Bounding an observable with 2-RDM conditions: 4 electrons in 7 orbitals of borirene

Borirene (C₂H₃B, SMILES B1C=C1, with its heavy atoms numbered from the left). Bond lengths in Å: B–C2, B–C3 1.48; C2–C3 1.35; B–H4 1.15. We keep 4 electrons in 7 localized RHF/cc-pVDZ orbitals, and freeze the other 16. Filled in the mean field: 1 = σ(B–H4), 2 = π(B–C2–C3). Empty: 3 = p(B), 4 = π*(C2–C3), 5 = σ*(B–H4), 6 = outer σ(B–H4), 7 = outer π(B–H4). Outer orbitals lie beyond the valence shells.

H = Σ h_pq E_pq + ½ Σ (pq|rs)(E_pq E_rs − δ_qr E_ps), where E_pq = a_p†a_q + b_p†b_q, and a and b annihilate up and down electrons. Our bounds are for this finite model, defined by these rounded integrals, with h_pq = h_qp, (pq|rs) = (qp|rs) = (rs|pq) and all others zero. Repulsion integrals under 4 were replaced by their mean field. All energies are in millihartree.
h11 = −1731, h22 = −1355, h33 = −1163, h44 = −964, h55 = −865, h66 = −650, h77 = −441, h15 = −43, h16 = 193, h23 = −91, h27 = 22, h37 = −107, h56 = 117
(11|11) = 638, (11|22) = 254, (11|33) = 397, (11|44) = 223, (11|55) = 612, (11|66) = 492, (11|77) = 533, (22|22) = 427, (22|33) = 355, (22|44) = 439, (22|55) = 271, (22|66) = 211, (22|77) = 289, (33|33) = 445, (33|44) = 331, (33|55) = 410, (33|66) = 305, (33|77) = 388, (44|44) = 499, (44|55) = 238, (44|66) = 191, (44|77) = 261, (55|55) = 634, (55|66) = 472, (55|77) = 509, (66|66) = 426, (66|77) = 415, (77|77) = 512
(12|12) = 4, (13|13) = 38, (15|15) = 138, (16|16) = 96, (17|17) = 86, (23|23) = 60, (24|24) = 114, (25|25) = 4, (27|27) = 17, (34|34) = 38, (35|35) = 29, (36|36) = 8, (37|37) = 44, (47|47) = 8, (56|56) = 36, (57|57) = 26, (67|67) = 15
(11|15) = −42, (11|16) = −151, (11|23) = 70, (11|37) = 84, (11|56) = 22, (22|15) = 42, (22|16) = −21, (22|23) = −38, (22|27) = −10, (22|37) = −47, (22|56) = 9, (33|15) = 71, (33|16) = −56, (33|23) = 50, (33|27) = −18, (33|56) = 4, (44|15) = 34, (44|16) = −14, (44|23) = −74, (44|27) = 7, (44|37) = −53, (44|56) = 10, (55|15) = −48, (55|16) = −131, (55|23) = 71, (55|27) = −4, (55|37) = 64, (55|56) = 18, (66|15) = −58, (66|16) = −90, (66|23) = 47, (66|37) = 60, (66|56) = 13, (77|15) = −34, (77|16) = −97, (77|23) = 53, (77|27) = −4, (77|37) = 61, (77|56) = 16
(12|13) = 11, (12|17) = 12, (12|35) = 10, (13|17) = 43, (13|25) = 9, (13|35) = 29, (13|36) = 5, (13|57) = 4, (13|67) = −6, (15|16) = 8, (15|23) = 17, (15|27) = −10, (15|37) = −16, (15|56) = −27, (16|23) = −15, (16|37) = −24, (16|56) = −27, (17|25) = 7, (17|35) = 21, (17|57) = −18, (17|67) = −15, (23|27) = −18, (23|37) = 19, (24|34) = −63, (24|47) = 22, (25|35) = 9, (27|37) = 11, (34|47) = −16, (35|57) = 11, (35|67) = −4, (36|67) = 6

We want two-sided bounds on A = E73, the one-electron density matrix element between p(B) and outer π(B–H4), in the lowest singlet. Which conditions matter for it? The variational 2-RDM (two-electron reduced density matrix) lower bound, or bootstrap, is a semidefinite program. Its unknowns are the one- and two-body moments (expectation values), and it minimizes ⟨H⟩ under conditions that the true state meets. The moments that it finds, the minimizer, need not be those of any state. They can be taken real, and averaged over spin rotations and the changes of orbitals' signs that leave H unchanged. We start with the sum rules ⟨N⟩ = 4, ⟨E_pq N⟩ = 4⟨E_pq⟩ and ⟨S²⟩ = 0, and with ⟨O†O⟩ ≥ 0 for every O that removes two electrons (the P condition), adds two (Q) or moves one (G). To bound A, we minimize ⟨A⟩ or ⟨−A⟩ instead, with the ceiling ⟨H⟩ ≤ −4142.98, which is just above the energy of multireference CISD (up to two electrons moved from 2200000 or 2002000). We build several such CI states with the help of the exact eigenvector, and pick one with a small error. At each step we try further conditions, going on to larger ones, up to a limit, if none gains much. We shortlist them by their results, and from that list keep the cheapest that narrows the range at least nine tenths as much as the best. Tables also give the gain in the energy bound.

For orbital 1, say, α1 = a1†a1, β1 = b1†b1, α1′ = 1 − α1, n1 = E11, m1 = 2 − n1, S1 is its spin, and z1, s1 and d1 project on zero, single and double occupation. A configuration lists the number of electrons in each orbital. We compare with a trial state, here the lowest singlet eigenvector, at −4143.171. Its main configurations, with their weights rounded down, are 2200000 96.2%, 2002000 2.1%, 0200200 0.52%, 2020000 0.31%, 0200020 0.25%, 0210001 0.15%. Numbers are computed in floating point unless they are called proved. Proved bounds are rounded outwards. Unproved energies and gains can be off by 1 in their last digit, as we round them so that they add up. Working uses the printed numbers, an expectation value given without working uses the unrounded moments, and a 0 may be a small number rounded.

The trial state has ⟨A⟩ = 0.00263. Adding λA to H, made Hermitian, would change its energy by λ⟨A⟩ − ½χλ² to second order, with χ = 0.00785 per hartree. So actual states with a small extra energy g can shift ⟨A⟩ by about √(2χg). P, Q and G bound the energy by −4144.184, which is g = 1.204 below the ceiling, and that suggests a range of ±0.00435. Diagonalizing H + λA for all λ shows that actual singlet states within that g shift it by −0.00421 and +0.00489 at most.

Step 1. The range is −0.00172 to 0.00771, a width of 0.00943. We always look at the end that is further from the trial state's value. Here that is the upper end, the minimizer of ⟨−A⟩. We show a few of the moments, rounded, in units of 10⁻⁵. We mostly pick ones that differ a lot from the trial state's, or that A or a test below depends on.
moment | meaning | trial state | minimizer
d3 | p(B) doubly occupied | 444 | 719
z1 | σ(B–H4) empty | 1208 | 1612
m1m2 | holes in σ(B–H4) times holes in π(B–C2–C3) | 241 | 2951
m1n4 | holes in σ(B–H4) times electrons in π*(C2–C3) | 113 | 2029
E73 | an electron from p(B) to outer π(B–H4) | 263 | 771
E31² | a pair from σ(B–H4) to p(B) | −7007 | −11542
E32E72 | electrons from π(B–C2–C3) to p(B) and from π(B–C2–C3) to outer π(B–H4) | 1747 | −142
Against the trial state, the minimizer changes the terms of H that move no electrons by +8.05. Among the others, it saves most on moving a pair from σ(B–H4) to p(B) (−1.72), then two electrons from σ(B–H4) to p(B) and outer π(B–H4) (−1.62), then a pair from σ(B–H4) to outer π(B–H4) (−1.58).
With K = n3 + n4 + n5 + n6 + n7 electrons excited, ⟨K(K − 1)⟩/⟨K⟩ would be 1 for double excitations alone. It is 1.03 in the trial state and 1.64 in the minimizer, whose excitations come in larger bunches.

In the first two steps we search separately for broken equations ⟨[H, E_pq]⟩ = 0, and may reserve a numbered test for one of them, even if other kinds of test promise more. To find the other numbered tests, we scan thousands of simple inequalities at the minimizer, and pick a few that it breaks, favouring short ones with a large estimated gain.

(1) An eigenstate's energy doesn't change to first order when outer π(B–H4) is rotated into p(B), so ⟨[H, E37]⟩ = 0. We write out the commutator's largest terms, with the moments as plain numbers, and add the others last.
⟨[H, E37]⟩ = ⟨−857 E73 − 43 E31² + 43 E71² − 48 E31E71 + 18 E32² + 136 E73m1 + 62.5 m1n3 + …⟩ = −857(0.00771) − 43(−0.11542) + 43(−0.0857) − 48(−0.07381) + 18(−0.11811) + 136(0.01544) + 62.5(0.02626) + (−2.063) ≈ −2.235, which is impossible.

(2) X = β1′ + β3 + β7 − α3 − α7 takes integer values, so X(X − 1) ≥ 0.
⟨½X(X − 1)⟩ = ⟨α3 + α7 − β1′α3 + β1′β3 − β1′α7 + β1′β7 − α3β3 + α3α7 − β3α7 − α3β7 + β3β7 − α7β7⟩ = −13, which is impossible. The trial state gives 55.

(3) The spin of p(B) can couple to σ(B–H4) only while that holds one electron, and S1·S3 is −¾ in a singlet and ¼ in a triplet. So S1·S3 ≤ ¼ s1.
⟨¼ s1 − S1·S3⟩ = ¼(158) − 63 = −23.5, which is impossible. The trial state gives 13.

Erdahl's T1 condition is ⟨O†O + OO†⟩ ≥ 0 for any sum O of products of three annihilators. The three-body terms cancel. T2 is like T1, but for products of a creator followed by two annihilators. T2′ extends T2 by letting each of its two squares add its own single annihilators, on any of the same orbitals, to O. Braces limit O to some orbitals. Three sets in braces give the orbitals for each of O's three factors. Doublet or quartet limits O to that spin. We can ask that a few orbitals have a positive reduced density matrix, with only the electron numbers and spins that the other orbitals can complete. Its higher moments are new unknowns, shared with any other condition on those orbitals. The Brillouin conditions are ⟨[H, E_pq]⟩ = 0, which holds in any eigenstate.
A condition's cost is its number of Lagrange multipliers: one for an equation or inequality, and r(r + 1)/2 for each spin block with r rows, which makes 3724 for P, Q and G.
To search for good orbitals for a type of condition, we estimate the gains of many choices for the end that we look at, solve with up to three of the most promising, and list the best for that end. Other candidates may just take the orbitals of a numbered test. In all we solve with 15 conditions, and list 9.
condition | cost | energy gain | least ⟨A⟩ | greatest ⟨A⟩ | width
(1) alone | 1 | 0.000 | −0.00102 | 0.00728 | 0.00830
(2) alone | 1 | 0.007 | −0.00171 | 0.00768 | 0.00939
T1 on {4}{2,3}{2,3} | 11 | 0.047 | −0.00172 | 0.00730 | 0.00902
density matrix of {1,3} | 15 | 0.006 | −0.00171 | 0.00768 | 0.00939
Brillouin conditions | 21 | 0.000 | −0.00100 | 0.00726 | 0.00826
T2′ on {1,3} | 81 | 0.005 | −0.00171 | 0.00769 | 0.00940
(2) for every choice of orbitals | 105 | 0.007 | −0.00171 | 0.00768 | 0.00939
quartet T2 on {2,3,5,7} | 300 | 0.160 | −0.00154 | 0.00723 | 0.00877
T2 on {2,3,4} | 423 | 0.045 | −0.00167 | 0.00747 | 0.00914
The Brillouin conditions close 0% of the energy gap, and 12% of the range. We keep (1) alone.

Step 2. We look at the upper end, the minimizer of ⟨−A⟩. The unit is now 10⁻⁴.
moment | meaning | trial state | minimizer
d3 | p(B) doubly occupied | 44 | 75
m1m2 | holes in σ(B–H4) times holes in π(B–C2–C3) | 24 | 302
E73 | an electron from p(B) to outer π(B–H4) | 26 | 73
E31² | a pair from σ(B–H4) to p(B) | −701 | −1269
E32m2 | an electron from π(B–C2–C3) to p(B), times holes in π(B–C2–C3) | 6 | −14
⟨K(K − 1)⟩/⟨K⟩ is 1.66, against 1.03 in the trial state.

(4) This tests the amplitude for moving a pair from π(B–C2–C3) to p(B) with the T1 operators u = a2b2a4, v = a2b3a4 and w = a3b3a4, writing (u,v) for ⟨u†v + vu†⟩.
(u,u) = ⟨α2β2α4 + α2′β2′α4′⟩ = ⟨α4 + α2′β2′ − α2′α4 − β2′α4⟩ = 219 + 250 − 219 − 218 = 32
(v,v) = ⟨α2β3α4 + α2′β3′α4′⟩ = ⟨α2′ − α2′β3 − α2′α4 + β3α4⟩ = 260 − 60 − 219 + 26 = 7
(w,w) = ⟨α3β3α4 + α3′β3′α4′⟩ = ⟨1 − α3 − β3 − α4 + α3β3 + α3α4 + β3α4⟩ = 10000 − 90 − 90 − 219 + 75 + 26 + 26 = 9728
(u,v) = ⟨−b3†b2α2′ + b3†b2α4⟩ = −(−7) + 3 = 10
(u,w) = ⟨a3†b3†b2a2⟩ = −556
(v,w) = ⟨−a3†a2 + a3†a2β3 + a3†a2α4⟩ = −(−42) + (−1) + 2 = 43
For O = 17u − 13v + w, (O,O) = 289(32) + 169(7) + 9728 − 442(10) + 34(−556) − 26(43) = −4283, which is impossible. The trial state gives 1246.

(5) This tests the amplitude for moving two electrons from σ(B–H4) and p(B) to π(B–C2–C3) and outer σ(B–H4) with the T2 operators u = b3†b1a3, v = b7†b1a7 and w = b3†a2b6.
(u,u) = ⟨β1α3β3′ + β1′α3′β3⟩ = ⟨α3 − β1′α3 + β1′β3 − α3β3⟩ = 90 − 73 + 69 − 75 = 11
(v,v) = ⟨β1α7β7′ + β1′α7′β7⟩ = ⟨α7 − β1′α7 + β1′β7 − α7β7⟩ = 32 − 30 + 31 − 17 = 16
(w,w) = ⟨α2β3′β6 + α2′β3β6′⟩ = ⟨β6 + α2′β3 − α2′β6 − β3β6⟩ = 31 + 60 − 12 − 8 = 71
(u,v) = ⟨−a3†b7†b3a7⟩ = −14
(u,w) = ⟨−a2†b6†b1a3⟩ = 11
(v,w) = 0
For O = 8u + 7v − w, (O,O) = 64(11) + 49(16) + 71 + 112(−14) − 16(11) − 14(0) = −185, which is impossible. The trial state gives 227.

We solve with 21 conditions, and list 10. From a long list like this one we also drop some at random, but never the best of all for that end.
condition | cost | energy gain | least ⟨A⟩ | greatest ⟨A⟩ | width
(5) alone | 1 | 0.033 | −0.00100 | 0.00720 | 0.00820
(4) with any coefficients | 6 | 0.041 | −0.00102 | 0.00695 | 0.00797
T1 on {4}{2,3}{2,3} | 11 | 0.048 | −0.00102 | 0.00692 | 0.00794
Brillouin conditions | 21 | 0.000 | −0.00100 | 0.00726 | 0.00826
doublet T1 on {2,3}{2,3}{3,4} | 21 | 0.048 | −0.00102 | 0.00692 | 0.00794
density matrices of {1,3,7} and {2,3,4} | 182 | 0.136 | −0.00089 | 0.00675 | 0.00764
(4) for every choice of orbitals | 210 | 0.029 | −0.00102 | 0.00697 | 0.00799
quartet T2 on {1,5,6}†{1,3,5,6}{2,3,5,6} | 465 | 0.330 | −0.00046 | 0.00664 | 0.00710
T2 on {1,5,6}†{2,3}{1,5,6} | 837 | 0.351 | −0.00037 | 0.00662 | 0.00699
T1 on {2,3,4,6,7} | 875 | 0.101 | −0.00089 | 0.00680 | 0.00769
We keep quartet T2 on {1,5,6}†{1,3,5,6}{2,3,5,6}.

Step 3. We look at the upper end, the minimizer of ⟨−A⟩.
moment | meaning | trial state | minimizer
d4 | π*(C2–C3) doubly occupied | 214 | 217
m1m2 | holes in σ(B–H4) times holes in π(B–C2–C3) | 24 | 295
m2n3 | holes in π(B–C2–C3) times electrons in p(B) | 144 | 234
E73 | an electron from p(B) to outer π(B–H4) | 26 | 66
E31² | a pair from σ(B–H4) to p(B) | −701 | −1189
⟨K(K − 1)⟩/⟨K⟩ is 1.66, against 1.03 in the trial state.

(6) W = S1·S4 − 3 S3·S4 vanishes unless π*(C2–C3) has an unpaired electron. If only orbital 1 has one too, W ≥ −¾, and if only 3 has, W ≥ −¾. If both have, W is −½ in the quartet and ½ ± ½√13 in the doublets. So, rounding down, W ≥ −(11/8) s4.
⟨(11/8) s4 + S1·S4 − 3 S3·S4⟩ = (11/8)(3) + (−1) − 3(2) ≈ −2.9, which is impossible. The trial state gives 0.

(7) This tests the amplitude for moving a pair from π(B–C2–C3) to p(B) with the T1 operators u = a2b2a4, v = b2a3a4 and w = a3b3a4.
(u,u) = ⟨α2β2α4 + α2′β2′α4′⟩ = ⟨α4 + α2′β2′ − α2′α4 − β2′α4⟩ = 30
(v,v) = ⟨β2α3α4 + β2′α3′α4′⟩ = ⟨β2′ − β2′α3 − β2′α4 + α3α4⟩ = 6
(w,w) = ⟨α3β3α4 + α3′β3′α4′⟩ = ⟨1 − α3 − β3 − α4 + α3β3 + α3α4 + β3α4⟩ = 9734
(u,v) = ⟨a3†a2β2′ − a3†a2α4⟩ = −4
(u,w) = ⟨a3†b3†b2a2⟩ = −551
(v,w) = ⟨b3†b2 − b3†b2α3 − b3†b2α4⟩ = −55
For O = 16u + 10v + w, (O,O) = 256(30) + 100(6) + 9734 + 320(−4) + 32(−551) + 20(−55) = −1998, which is impossible. The trial state gives 845.

A triangle inequality says that the probabilities of an occupation pattern on three spin orbitals and of its opposite have a nonnegative sum.
We solve with 16 conditions, and list 9.
condition | cost | energy gain | least ⟨A⟩ | greatest ⟨A⟩ | width
(7) alone | 1 | 0.012 | −0.00046 | 0.00647 | 0.00693
(6) alone | 1 | 0.004 | −0.00044 | 0.00663 | 0.00707
Brillouin conditions | 21 | 0.000 | −0.00045 | 0.00663 | 0.00708
(6) for every choice of orbitals | 210 | 0.008 | −0.00040 | 0.00663 | 0.00703
T2 on {2,3,7}†{4}{2,3,7} | 216 | 0.053 | −0.00041 | 0.00639 | 0.00680
T1 on {4}{1,2,3,7}{2,3,6,7} | 331 | 0.064 | −0.00039 | 0.00628 | 0.00667
density matrix of {2,3,4,7} | 507 | 0.327 | 0.00007 | 0.00558 | 0.00551
T2′ on {2,3,4} | 606 | 0.062 | −0.00037 | 0.00637 | 0.00674
all triangle inequalities | 728 | 0.002 | −0.00045 | 0.00664 | 0.00709
We keep the density matrix of {2,3,4,7}.

Step 4. We look at the upper end, the minimizer of ⟨−A⟩.
moment | meaning | trial state | minimizer
m1m2 | holes in σ(B–H4) times holes in π(B–C2–C3) | 24 | 108
m2n5 | holes in π(B–C2–C3) times electrons in σ*(B–H4) | 12 | 79
E73 | an electron from p(B) to outer π(B–H4) | 26 | 56
E31² | a pair from σ(B–H4) to p(B) | −701 | −1026
E31E71 | electrons from σ(B–H4) to p(B) and from σ(B–H4) to outer π(B–H4) | −550 | −718
⟨K(K − 1)⟩/⟨K⟩ is 1.23, against 1.03 in the trial state.

We solve with 17 conditions, and list 10.
condition | cost | energy gain | least ⟨A⟩ | greatest ⟨A⟩ | width
Brillouin conditions | 21 | 0.000 | 0.00008 | 0.00557 | 0.00549
quartet T2 on {2,3,5,6,7}†{1,3,5}{2,3,5} | 465 | 0.051 | 0.00020 | 0.00543 | 0.00523
density matrix of {1,2,3,5} | 507 | 0.160 | 0.00047 | 0.00507 | 0.00460
density matrices of {1,2,3,5} and {2,3,5,7} | 1014 | 0.202 | 0.00057 | 0.00492 | 0.00435
T1 on {1,2,3,5}{1,2,3,5}{2,3,4,5,7} | 1514 | 0.001 | 0.00007 | 0.00558 | 0.00551
quartet T2 on {1,3,5,7}†{1,3,5,6,7}{2,3,5,6,7} | 1830 | 0.175 | 0.00054 | 0.00506 | 0.00452
T1 on {1,2,3,5,6,7} | 2695 | 0.089 | 0.00027 | 0.00531 | 0.00504
T2′ on {1,2,3,5,7}†{2,5}{1,2,3,6,7} | 6813 | 0.127 | 0.00041 | 0.00521 | 0.00480
all of T1 | 6958 | 0.093 | 0.00028 | 0.00529 | 0.00501
T2 on {1,2,3,5,7}†{1,2,5,6}{1,2,3,5,6} | 8535 | 0.101 | 0.00034 | 0.00531 | 0.00497
We keep the density matrices of {1,2,3,5} and {2,3,5,7}.

Step 5. We look at the upper end, the minimizer of ⟨−A⟩. The unit is now 10⁻⁵.
moment | meaning | trial state | minimizer
d4 | π*(C2–C3) doubly occupied | 2144 | 2163
m1 | holes in σ(B–H4) | 2530 | 2924
m1n3 | holes in σ(B–H4) times electrons in p(B) | 927 | 1527
E73 | an electron from p(B) to outer π(B–H4) | 263 | 492
E31E71 | electrons from σ(B–H4) to p(B) and from σ(B–H4) to outer π(B–H4) | −5501 | −6874

(8) The spin of σ*(B–H4) can couple to π*(C2–C3) only while that holds one electron. So S4·S5 ≤ ¼ s4.
⟨¼ s4 − S4·S5⟩ = −2, which is impossible. The trial state gives 0.

We solve with 17 conditions, and list 10.
condition | cost | energy gain | least ⟨A⟩ | greatest ⟨A⟩ | width
(8) alone | 1 | 0.001 | 0.00057 | 0.00492 | 0.00435
Brillouin conditions | 21 | 0.000 | 0.00058 | 0.00492 | 0.00434
(8) for every choice of orbitals | 42 | 0.001 | 0.00057 | 0.00491 | 0.00434
density matrix of {1,2,3,7} | 507 | 0.024 | 0.00065 | 0.00483 | 0.00418
quartet T2 on {1,2,3,5,6,7}†{1,3,6,7}{2,3,6,7} | 1830 | 0.042 | 0.00070 | 0.00479 | 0.00409
T1 on {1,3,5,6,7}{1,3,5,6,7}{2,3,5,6,7} | 2355 | 0.017 | 0.00063 | 0.00488 | 0.00425
T1 on {1,2,3,5,6,7} | 2695 | 0.019 | 0.00063 | 0.00487 | 0.00424
quartet T2 on {1,2,3,5,6,7} | 4095 | 0.095 | 0.00088 | 0.00457 | 0.00369
all of T1 | 6958 | 0.020 | 0.00064 | 0.00487 | 0.00423
quartet T2 on {1,2,3,5,6,7}†{1,3,4,5,6,7}{2,3,4,5,6,7} | 8001 | 0.095 | 0.00088 | 0.00457 | 0.00369
We keep quartet T2 on {1,2,3,5,6,7}.

For comparison, we add whole conditions to P, Q and G in place of ours.
condition | cost | energy gap | width | width with the Brillouin conditions too
all of T1 | 6958 | 0.568 | 0.00714 | 0.00643
all of T2′ | 74781 | 0.005 | 0.00354 | 0.00325

For the conditions that we kept, the Lagrange multipliers write A and −A as constants plus terms with nonnegative expectation values (sum-of-squares certificates, too long to print). Rounding them and the trial state, checking in exact arithmetic and rounding the result outwards proves 0.00087 ≤ ⟨A⟩ ≤ 0.00457.